Bound states of a waveguide link with two leads

· · A · · B · C ·
· D E F G H I J K
← L · M · ↓ · N ·

The lettered columns are 5, 5, 4, 3, 5, 3, 4 and 3 wide, and the rows, from the top, 5, 5 and 4 high. Each arrow continues its row or column to infinity. With hard walls, bound the eigenvalues λₙ of −∇² below the continuum.

Bounds are rounded outwards (lower ones down, upper ones up). Gaps and binding energies come from the printed numbers.

The leads are 4 and 5 wide, so the continuum's edge is π²/25 = 0.3947842. Cutting off the leads and separating these pieces, with Neumann conditions on all sides that aren't entirely wall, can only lower any level that lies below the edge:

piece | size | hard on | levels/π²
AE | 5×10 | bottom, top | 0 + (1/10)² = 1/100; too high: 0 + (1/5)² = 1/25
B | 5×5 | left, right, top | too high: (1/5)² + (1/10)² = 1/20
C | 4×5 | left, right, top | too high: (1/4)² + (1/10)² = 29/400
DL | 5×9 | bottom, top | 0 + (1/9)² = 1/81; too high: 0 + (2/9)² = 4/81
FM | 4×9 | bottom, top | 0 + (1/9)² = 1/81; too high: 0 + (2/9)² = 4/81
G, I | 3×5 | bottom, top | too high: 0 + (1/5)² = 1/25
H | 5×5 | no side | 0 + 0 = 0; too high: 0 + (1/5)² = 1/25
JK | 7×5 | right | (1/14)² + 0 = 1/196; too high: (1/14)² + (1/5)² = 221/4900
N | 4×4 | left, right, bottom | too high: (1/4)² + (1/8)² = 5/64

With five values below 1/25, at most five levels lie there. Hard walls around DEFGHIJK give 1049/25600, too high to show binding.

Cut each lead off. A hard wall at the cut raises the levels. A Robin wall with the coefficient κ = √(t − ε), where t is that lead's threshold, can only lower any level that lies below the energy ε. With ε at the edge, finite elements (Lehmann–Goerisch from below, Ritz from above) bracket the count:

lead kept, in widths | Robin levels ≥ | hard levels ≤ | count | time
0 | 0.2135, 0.2974, 0.3340, 0.3887, 0.4593 | 0.2950, 0.3085, 0.3502, 0.4059 | 3 to 4 | 0.3 s
1/2 | 0.2504, 0.2982, 0.3358, 0.3906, 0.4602 | 0.2635, 0.2989, 0.3382, 0.3937, 0.4648 | 4 | 0.4 s
3/2 | 0.2564, 0.2984, 0.3365, 0.3907, 0.4266 | 0.2568, 0.2985, 0.3369, 0.3914, 0.4609 | 4 | 0.4 s

Putting ε at each level gives the lower bounds below, and trial tails that decay at the rate κ give the upper ones. Binding is the edge minus the upper bound.

n | widest lead's κ | lower | upper | binding/edge | gap/binding
1 | 0.3716 | 0.256586 | 0.256604 | 35.0% | 0.013%
2 | 0.3103 | 0.298418 | 0.298442 | 24.4% | 0.025%
3 | 0.2409 | 0.336707 | 0.336731 | 14.7% | 0.041%
4 | 0.06164 | 0.390958 | 0.390979 | 0.96% | 0.55%

So exactly four levels lie below the edge. The maps give the trial probabilities in percent (uncertified), with the sign of ψ, or ± where both signs matter.

n = 1, with 8% in the leads:
 · <1  ·  ·  6  · <1  ·
<1  1  2  8 61  9  5 <1
<1  · <1  ·  ·  · <1  ·

n = 2, with under 1% in the leads:
  ·  +9   ·   ·  <1   ·  <1   ·
+16 +51 +15  +1  −2  −1  −1  <1
 +3   ·  +1   ·   ·   ·  <1   ·

n = 3, with 1% in the leads:
  ·  <1   ·   ·  −1   ·  +4   ·
 +1  +1  −1  −2  −6  +9 +62  +8
 <1   ·  <1   ·   ·   ·  +4   ·

n = 4, with 4% in the leads:
  ·  <1   ·   ·  +1   ·  <1   ·
+31  ±7 −29  −6  +2  <1  −1  <1
+16   ·  −3   ·   ·   ·  <1   ·